A three-state model of the valence population of Mg in quartet MgC⁺, bounded by hand

MgC⁺ has a bond of 2.00 Å, with z pointing from Mg to C. Take the Coulomb Hamiltonian Ĥ of 5 electrons (12 more are frozen) in 8 orbitals: 5σ² 6σ¹ 2π² of Hartree–Fock (ROHF) in cc-pVTZ, and the 4 virtual combinations closest to the ANO-RCC-MB space. A is the valence population of Mg, the number of electrons in its atomic orbitals. Atomic orbitals are the valence ANO-RCC-MB functions, projected on the active orbitals and Löwdin-orthogonalized.

Keep only the ROHF determinant Φ and the normalized parts 5σ 2π → 6σ 3π of ĤΦ and 2π → 3π of AΦ. In that order, rounding defines a finite model. With rows separated by semicolons, the energy above Φ's, in 0.01 Eh, is
H = [0, 4, 0; 4, 59, 6; 0, 6, 27],
and A = 0.7706 + 0.01B, with
B = [0, 0, 37; 0, 71, 13; 37, 13, 85].
Enclose ⟨B⟩ in the lowest eigenvector ψ of H, whose eigenvalue is E₀. Bounds are rounded outwards.

The bounds on s² and 2sΔ, and the second proof's energy U, are rounded up before they are used. Widths and the percentage come from the printed numbers.

Without its first row and column, H has Gershgorin discs that start at 59 − 6 = 53 and 27 − 6 = 21. By interlacing, its second eigenvalue is at least β = 21. The discs of B give −37 ≤ B ≤ 135. A trial vector with mean energy U and variance σ² is within an angle of ψ whose sine s obeys s² ≤ σ²/(σ² + (β − U)²). If B has mean b and variance Δ² in it, splitting ψ along and across it gives b − 2sΔ − s²(b + 37) ≤ ⟨B⟩ ≤ b + 2sΔ + s²(135 − b).

Φ itself has U = b = 0, σ² = 4² = 16 and Δ² = 37² = 1369. So s² ≤ 16/(16 + 21²) ≈ 0.0351, 2sΔ ≤ 13.9, and ⟨B⟩ lies in [−16, 19].

First-order perturbation theory gives (1, −4/59, 0/27), and 20 times that rounds to v = (20, −1, 0). Then v·v = 401, Hv = (−4, 21, −6) and Bv = (0, −71, 727), so U = −101/401 ≈ −0.25187, σ² = 493/401 − U² ≈ 1.1660, b = 71/401 ≈ 0.177 and Δ² = 533570/401 − b² ≈ 1331. So s² ≤ 1.1660/(1.1660 + 21.252²) ≈ 0.00258, 2sΔ ≤ 3.71, and ⟨B⟩ lies in [−3.7, 4.3].

Correcting each entry but the first by its residual over H_ii − U gives (20, −1 − 20.7/59.3, 6/27.3), and 5 times that rounds to v = (100, −7, 1). Then v·v = 10050, Hv = (−28, −7, −15) and Bv = (37, −484, 3694), so U = −2766/10050 ≈ −0.2752239, σ² = 1058/10050 − U² ≈ 0.029525, b = 10782/10050 ≈ 1.073 and Δ² = 13881261/10050 − b² ≈ 1380. So s² ≤ 0.029525/(0.029525 + 21.275²) ≈ 6.53×10⁻⁵, 2sΔ ≤ 0.601, and ⟨B⟩ lies in [0.4, 1.7].

Correcting each entry but the first by its residual over H_ii − U gives (100, −7 + 8.9/59.3, 1 + 14.7/27.3), and 5 times that rounds to v = (500, −34, 8). Then v·v = 251220, Hv = (−136, 42, 12) and Bv = (296, −2310, 18738), so U = −69332/251220 ≈ −0.27598121, σ² = 20404/251220 − U² ≈ 0.0050540, b = 376444/251220 ≈ 1.498 and Δ² = 356536360/251220 − b² ≈ 1417. So s² ≤ 0.0050540/(0.0050540 + 21.276²) ≈ 1.12×10⁻⁵, 2sΔ ≤ 0.252, and ⟨B⟩ lies in [1.24, 1.76].

A second proof needs no gap. If H + λB − L is positive, its mean in ψ gives λ⟨B⟩ ≥ L − E₀ ≥ L − U, with U = −0.27598 from the last v. Each L is just under the lowest eigenvalue of H + λB, found numerically, at the best of 12 round λ of each sign. For λ = 0.001 and L = −0.27469 that matrix is [0.27469, 4, 0.037; 4, 59.34569, 6.013; 0.037, 6.013, 27.35969]. Eliminating from the last row up, exactly but shown rounded, leaves [0.27464, 3.991868; 3.991868, 58.024178], and finally 0.27464 − 3.991868²/58.024178 ≈ 1×10⁻⁵. All pivots are positive, so ⟨B⟩ ≥ (−0.27469 + 0.27598)/0.001 = 1.29.

For λ = −0.001 and L = −0.27758 that matrix is [0.27758, 4, −0.037; 4, 59.20658, 5.987; −0.037, 5.987, 27.19258]. Eliminating from the last row up, exactly but shown rounded, leaves [0.27753, 4.008146; 4.008146, 57.88842], and finally 0.27753 − 4.008146²/57.88842 ≈ 9×10⁻⁶. All pivots are positive, so ⟨B⟩ ≤ (−0.27758 + 0.27598)/(−0.001) = 1.6.

The second proof's interval is 1.5 times narrower than the overlap of the first's intervals. Together they put ⟨B⟩ in [1.29, 1.6], and this model's ⟨A⟩ in [0.7835, 0.7866]. Diagonalization (uncertified) gives E₀ = −0.27607, a second eigenvalue of 25.9 against β = 21, and ⟨B⟩ = 1.447, of whose size the width is 21%. With all ⁴A₂ states of these orbitals, ⟨A⟩ would be 0.877; the bounds cover neither the truncation nor the rounding.